12 repelling beads joined by 14 springs

Classical beads a to l move in a plane. Each of the springs ab, bc, bd, cd, cf, cl, de, fg, gh, gj, gl, hi, hj, jk has the energy r²/2, and each of the 66 pairs of beads adds 1/r², r being their distance. Springs can cross. Enclose the lowest energy E₀.

Bounds are rounded outwards (lower ones down, upper ones up), the best c down, and energies in other dimensions up. Unless stated otherwise, gaps come from the printed bounds.

For any w > 0, 1/r² ≥ m(w) − wr²/2 with m = √(2w), and equality at w = 2/r⁴. Giving each pair a weight w leaves Σ m(w) plus a quadratic form in the positions, with the matrix Ω = L − L(w), where L is the springs' graph Laplacian and L(w) that of the weights. So Ω ⪰ 0 proves E₀ ≥ Σ m(w).

Equal weights. The degrees are 1, 3, 4, 3, 1, 2, 4, 3, 1, 3, 1, 2, and det(λ − L) = λ(λ − 2)²(λ² − 5λ + 1)(λ² − 5λ + 3)²(λ³ − 9λ² + 21λ − 12). Its lowest nonzero root, 0.2087, must cover the eigenvalue 12w of L(w), so w = 0.01739 (rounded down) and E₀ ≥ 12.30.

Paths. There are 14, 18, 14, 8, 8, 4 pairs at graph distances D = 1, 2, 3, 4, 5, 6. Try w = c/D⁴. By Cauchy–Schwarz a pair's r² is at most D times the sum of r² along a shortest path, so it loads each spring there by c/D³, shared equally among such paths. The loads, divided by c, are
cf cl fg gl: 1 + 3/8 + 4/27 + 4/64 + 4/125 + 2/216 = 1.6269
bc cd gh gj: 1 + 3/8 + 3/27 + 3/64 + 4/125 + 2/216 = 1.5742
ab de hi jk: 1 + 2/8 + 3/27 + 1/64 + 2/125 + 2/216 = 1.402
bd hj: 1 + 2/8 + 1/27 = 1.287
Loads up to 1 keep Ω ⪰ 0, so c ≈ 0.6147. The unrounded c gives m ≈ 1.1087, 0.2772, 0.1232, 0.0693, 0.0443, 0.0308 and E₀ ≥ 23.26. Testing Ω directly allows c = 0.6552, for 24.02.

Free weights. E is convex in the Gram matrix of the beads, so its minimum in 11 dimensions is easy to find, and its unrounded distances give the best w, here rounded down.
pairs | D | r | w | m | r in 2D
ab de hi jk | 1 | 1.304 | 0.691 | 1.1756 | 1.30
bc cd gh gj | 1 | 1.365 | 0.575 | 1.0724 | 1.37
bd hj | 1 | 1.257 | 0.801 | 1.2657 | 1.25
cf cl fg gl | 1 | 1.401 | 0.519 | 1.0188 | 1.40
ac ce gi gk | 2 | 2.614 | 0.0428 | 0.2926 | 2.62
ad be hk ij | 2 | 2.412 | 0.059 | 0.3435 | 2.40
bf bl df dl fh fj hl jl | 2 | 2.584 | 0.0448 | 0.2993 | 2.41–2.77
cg | 2 | 2.350 | 0.0656 | 0.3622 | 2.38
fl | 2 | 1.526 | 0.369 | 0.8591 | 1.49
ae ik | 3 | 3.277 | 0.0173 | 0.1860 | 3.24
af al ef el fi fk il kl | 3 | 3.686 | 0.0108 | 0.1470 | 3.37–4.02
bg ch cj dg | 3 | 3.617 | 0.0116 | 0.1523 | 3.65
ag ci ck eg | 4 | 4.683 | 0.00415 | 0.0911 | 4.73
bh bj dh dj | 4 | 4.856 | 0.00359 | 0.0847 | 4.82–4.97
ah aj bi bk di dk eh ej | 5 | 5.868 | 0.00168 | 0.0580 | 5.75–6.09
ai ak ei ek | 6 | 6.829 | 0.000919 | 0.0429 | 6.50–7.27
Ω has the diagonal 0.159, 0.762, 1.629, 0.762, 0.159, 0.371, 1.629, 0.762, 0.159, 0.762, 0.159, 0.371, and exact elimination finds only the positive pivots 0.159, 0.162, 0.895, 0.268, 0.001, 0.108, 0.173, 0.497, 0.004, 0.01, 0.0007. So E₀ ≥ 25.254. Weights of 14 digits (0.01 s) give 25.269, and with the best of 150 descents in 2D,
25.269 ≤ E₀ ≤ 25.315.

Relative to the upper bound, the gap is 51% with equal weights, 8.1% with paths, 5.1% with the best c and 0.18% with free weights. The relaxed optimum spans 4 dimensions (numerically), with Σx² = 66.8, 6.16, 6.16, 1.16 along its principal axes. The trial has Σx² = 68.3, 13.2. Of the gap, from unrounded values, 0.2% is the quadratic form Ω, and the tangents lose 99.8%, led by the rows of bf (50.8%), af (40.7%) and ai (2.3%). The best energies found in 1D (51.379) and in 3D (25.272) obey the same bound.